Onsager's bound for 75 ions in a round harmonic trap

75 classical point ions move in three dimensions: 40 of kind A (charge q = 2, stiffness s = 1), 10 of kind B (charge q = 1, stiffness s = 2) and 25 of kind C (charge q = 1, stiffness s = 8). A pair at distance r has the energy qq′/r, and the trap gives each particle qsρ²/2, where ρ is its distance from the centre. Enclose the lowest energy E₀.

Bounds are rounded outwards (lower ones down, upper ones up). Percentage gaps come from the printed bounds.

Onsager's idea is to smear each charge over a ball of radius a. By Newton's theorem that can only lower the repulsions, and it adds the self-energy 3q²/(5a). The result is a charged fluid, whose energy is convex in its density, so it can't lie below the fluid's equilibrium.

The fluid. A layer that encloses the charge y balances at ρ³ = y/s, and adds (3/2)(sy²)^(1/3) per unit charge, whose integral is 0.9(sy⁵)^(1/3). Stiffer kinds lie inside, with empty gaps between them.
kind | y | ρ | energy
C | 0 to 25 | 0 to 1.462 | 384.745
B | 25 to 35 | 2.321 to 2.596 | 182.278
A | 35 to 115 | 3.271 to 4.863 | 2110.545
The total is 2677.568.

Smearing also raises a particle's trap energy by (3/10)qsa². The two costs are least at a³ = q/s, when the ball has the fluid's density, and then total 0.9q²/a. The table uses the unrounded a.
kind | a | cost each | cost in all
A | 1.2599 | 2.85732 | 114.293
B | 0.7937 | 1.13393 | 11.339
C | 0.5 | 1.8 | 45.000
Subtracting 170.632 gives E₀ ≥ 2506.93.

The best of 300 numerical descents gives 2506.93 ≤ E₀ ≤ 2515.78. Its particles lie at these ρ:
kind | fluid | crystal | 2a | median distance to the nearest particle of any kind
A | 3.27–4.86 | 40 at 4.02–4.12 | 2.52 | 2.07
B | 2.32–2.60 | 10 at 2.43 | 1.59 | 1.47
C | 0.00–1.46 | 2 at 0.33, 23 at 1.07–1.14 | 1.00 | 0.79

Overlapping balls account for 2.6% of the gap (uncertified, from unrounded values): 76 AA pairs within 2.52, the closest at 2.19 (0.2%); 18 AB pairs within 2.05, the closest at 1.90 (under 0.1%) and 74 CC pairs within 1.00, the closest at 0.67 (2.4%). The rest is the smeared crystal's energy above the fluid's. Relative to the correlation energy, 161.8, by which the crystal undercuts the 2677.568 of the fluid, the gap is 5.5%. Other shapes, each at its best size, do no better:
smearing | lower bound | gap
hollow spheres | 2498.4 | 11%
Gaussian clouds | 2501.1 | 9.1%
balls of one radius, 0.866 | 2474.9 | 25%

By the virial theorem the trap holds a third of E₀, so in any ground state its energy is between 835.64 and 838.60.